An electron in a fourfold-symmetric island with 13 facets

In nm, the crystal is cut out by z ≥ 0, x ≤ 2, x + z ≤ 3 and x + y + z ≤ 4, with their images under x → −x, y → −y and x ↔ y. Bound the lowest eigenvalue λ of the continuum −∇² with hard walls, and the confinement energy 38.1λ/m meV for an effective mass of m = 0.067 electron masses.

Bounds are rounded outwards (lower ones down, upper ones up). Gaps, percentages and energies in meV come from the printed bounds.

facet | copies | corners | area | distance from (0, 0, 3/2) | copies×area/distance
z = 0 | 1 | (−2, −2, 0), (2, −2, 0), (2, 2, 0), (−2, 2, 0) | 16 | 3/2 | 32/3
x = 2 | 4 | (2, −2, 0), (2, 2, 0), (2, 1, 1), (2, −1, 1) | 3 | 2 | 6
x + z = 3 | 4 | (2, −1, 1), (2, 1, 1), (1, 1, 2), (0, 0, 3), (1, −1, 2) | 3√2 | 3√2/4 | 16
x + y + z = 4 | 4 | (2, 2, 0), (1, 2, 1), (1, 1, 2), (2, 1, 1) | √3 | 5√3/6 | 24/5

The volume is 8 + 8 + 6 + 10/3 = 76/3, and a ball of that volume has a lower level (Faber–Krahn), so λ ≥ 2.973. A trial state that is constant on scaled copies of the surface gives λ ≤ π²Σ(area/distance)/(3×volume) ≈ π²×37.467/(3×25.333), at most 4.866.

The section at height z has the area S = 16 − 2z² for 0 ≤ z ≤ 1, 28 − 16z + 2z² for 1 ≤ z ≤ 2 and 36 − 24z + 4z² for 2 ≤ z ≤ 3. By Faber–Krahn in the plane it costs at least V = (2.4048255…)²π/S, so the lowest level of −f″ + Vf is a lower bound. With each slab's least V, integrate −f″ + Vf = 3.23f downwards from f(3) = 0:

down to z | largest S | V ≥ | −f′/f
2.8 | 0.1600 | 113 | 10.8
2.6 | 0.6400 | 28.3 | 5.53
2.4 | 1.440 | 12.6 | 3.63
2.2 | 2.560 | 7.09 | 2.58
2 | 4.000 | 4.54 | 1.88
1.8 | 5.680 | 3.19 | 1.36
1.6 | 7.520 | 2.41 | 0.938
1.4 | 9.520 | 1.90 | 0.560
1.2 | 11.68 | 1.55 | 0.194
1 | 14.00 | 1.29 | −0.197
0.8 | 14.72 | 1.23 | −0.633
0.6 | 15.28 | 1.18 | −1.21
0.4 | 15.68 | 1.15 | −2.19
0.2 | 15.92 | 1.14 | −4.75
0 | 16.00 | 1.13 | −240

With no node, λ ≥ 3.23. Among states even under x → −x and y → −y, Liu's Crouzeix–Raviart bound (10102 faces) puts the first two levels above 3.52 and 7.2. Given the second, Lehmann–Goerisch turns each Ritz upper bound into a lower one, here with polynomials on 84 tetrahedra:

degree | functions | lower | upper | gap/upper | time
2 | 102 | 3.78 | 3.96 | 4.5% | 30 ms
3 | 354 | 3.8685 | 3.8745 | 0.15% | 60 ms
4 | 852 | 3.87138 | 3.87217 | 0.020% | 0.1 s
6 | 2922 | 3.87179 | 3.87190 | 0.0028% | 0.7 s

With 3.87179 ≤ λ ≤ 3.87190, the energy is 2201.71 to 2201.79 meV, of which Faber–Krahn proves 77% and the slices 83%. The lowest level that is odd under x → −x lies in [6.5606, 6.5639], by the same method, so it is 1528.9 to 1530.9 meV higher.